Quantum Max Cut on a bipartite graph with 12 vertices and 24 edges

On 12 qubits, hᵢⱼ = (1 − SWAPᵢⱼ)/2 projects on a singlet. Bound the top eigenvalue λ of Σ hᵢⱼ over the 24 edges 1–2, 1–6, 1–12, 2–3, 2–5, 2–9, 3–4, 3–6, 3–8, 4–5, 4–11, 5–6, 5–10, 5–12, 6–7, 6–11, 7–8, 7–12, 8–9, 8–11, 9–10, 9–12, 10–11, 11–12.

Bounds are rounded outwards (lower ones down, upper ones up). Percentages come from the printed bounds, and the share of λ that the cut achieves is rounded down.

Any state's score bounds λ from below. A maximum cut, {1,3,5,7,9,11} | {2,4,6,8,10,12}, takes every edge, and scores 24/2 as a product state. Singlets on the matching 1–12, 2–9, 3–8, 4–11, 5–10, 6–7 leave 1/4 on the other edges, and score 6 + 18/4 = 10.5.

From above, a star of d edges has Σh ≤ (d+1)/2, so the positive parts of 2⟨h⟩ − 1 form a fractional matching. Its dual, yᵢ + yⱼ ≥ 1 with y = 1 on {1,3,5,7,9,11} (0 elsewhere), gives λ ≤ (24 + 6)/2 = 15.

Squares of Hermitian operators are nonnegative, and expand by h² = h and {hᵢⱼ, hᵢₖ} = (hᵢⱼ + hᵢₖ − hⱼₖ)/2. Images are under the 8 symmetries generated by (3 9)(4 10)(6 12) and (1 4)(2 3)(5 6)(7 10)(8 9)(11 12).
  (2 − (h₁,₂ + h₁,₆ + h₁,₁₂))² = 4 − 2(h₁,₂ + h₁,₆ + h₁,₁₂) − 0.5(h₂,₆ + h₂,₁₂ + h₆,₁₂), weight 44, 4 images
  (8 − 4h₁,₂ − 3(h₂,₃ + h₂,₅ + h₂,₉))² = 64 − 30h₁,₂ − 24(h₂,₃ + h₂,₅ + h₂,₉) − 6(h₁,₃ + h₁,₅ + h₁,₉) − 4.5(h₃,₅ + h₃,₉ + h₅,₉), weight 5, 4 images
  (10 − 4(h₁,₆ + h₆,₇) − 3(h₃,₆ + h₅,₆ + h₆,₁₁))² = 100 − 38(h₁,₆ + h₆,₇) − 30(h₃,₆ + h₅,₆ + h₆,₁₁) − 6(h₁,₃ + h₁,₅ + h₁,₁₁ + h₃,₇ + h₅,₇ + h₇,₁₁) − 8h₁,₇ − 4.5(h₃,₅ + h₃,₁₁ + h₅,₁₁), weight 4, 4 images
The weighted sum is ≥ 0, with constant 4×44×4 + 4×5×64 + 4×4×100 = 3584. Dropping non-edges, each coefficient of −h should reach 240:
  1–2, 3–4, 7–8, 9–10: 44×2 + 5×30 = 238, short by 2 each
  8 edges like 1–6: 44×2 + 4×38 = 240
  2–3, 2–9, 3–8, 8–9: 2×5×24 = 240
  2–5, 3–6, 8–11, 9–12: 5×24 + 4×30 = 240
  5–6, 5–12, 6–11, 11–12: 2×4×30 = 240
Since h ≤ 1, λ ≤ (3584 + 8)/240 < 14.9667.

Diagonalization certifies 14.5278 ≤ λ ≤ 14.5279. Measured from the lower end, the stars are 3.3% off and these squares 3.0%. At level k of a hierarchy, a semidefinite program finds the best sum of squares of degree-k polynomials in Paulis or swaps:
  Pauli level 1 (15 moments): λ ≤ 24.0001, 65% off
  swap level 1 (243 moments): λ ≤ 14.5990, 0.49% off
  Pauli level 2 (243 moments, 0.2 s): λ ≤ 14.5682, 0.28% off

Uncertified ⟨h⟩ at swap level 1 (in brackets, the top eigenstate), for one edge of each symmetry class: 0.67 (0.66) on 1–2, 0.63 (0.62) on 1–6, 0.60 (0.59) on 2–3, 0.58 (0.58) on 2–5, 0.56 (0.56) on 5–6.

Total spin 6 scores 0. For each lower total spin S, the top eigenvalue, and its bound from swap level 1 with ⟨hS²⟩ = S(S+1)⟨h⟩ imposed:
  S = 5, irrep [11,1], dimension 12 − 1 = 11: x/2 ≈ 4.259, where x³ − 16x² + 75x − 96 = 0; bound 4.260
  S = 4, irrep [10,2], dimension 66 − 12 = 54: 7.785; bound 7.893
  S = 3, irrep [9,3], dimension 220 − 66 = 154: 10.558; bound 10.741
  S = 2, irrep [8,4], dimension 495 − 220 = 275: 12.586; bound 12.748
  S = 1, irrep [7,5], dimension 792 − 495 = 297: 13.892; bound 14.012
  S = 0, irrep [6,6], dimension 924 − 792 = 132: 14.528; bound 14.599
Only S = 0 has a bound reaching λ.

By the printed squares alone, the cut achieves 12/14.9667 ≥ 80.1% of λ.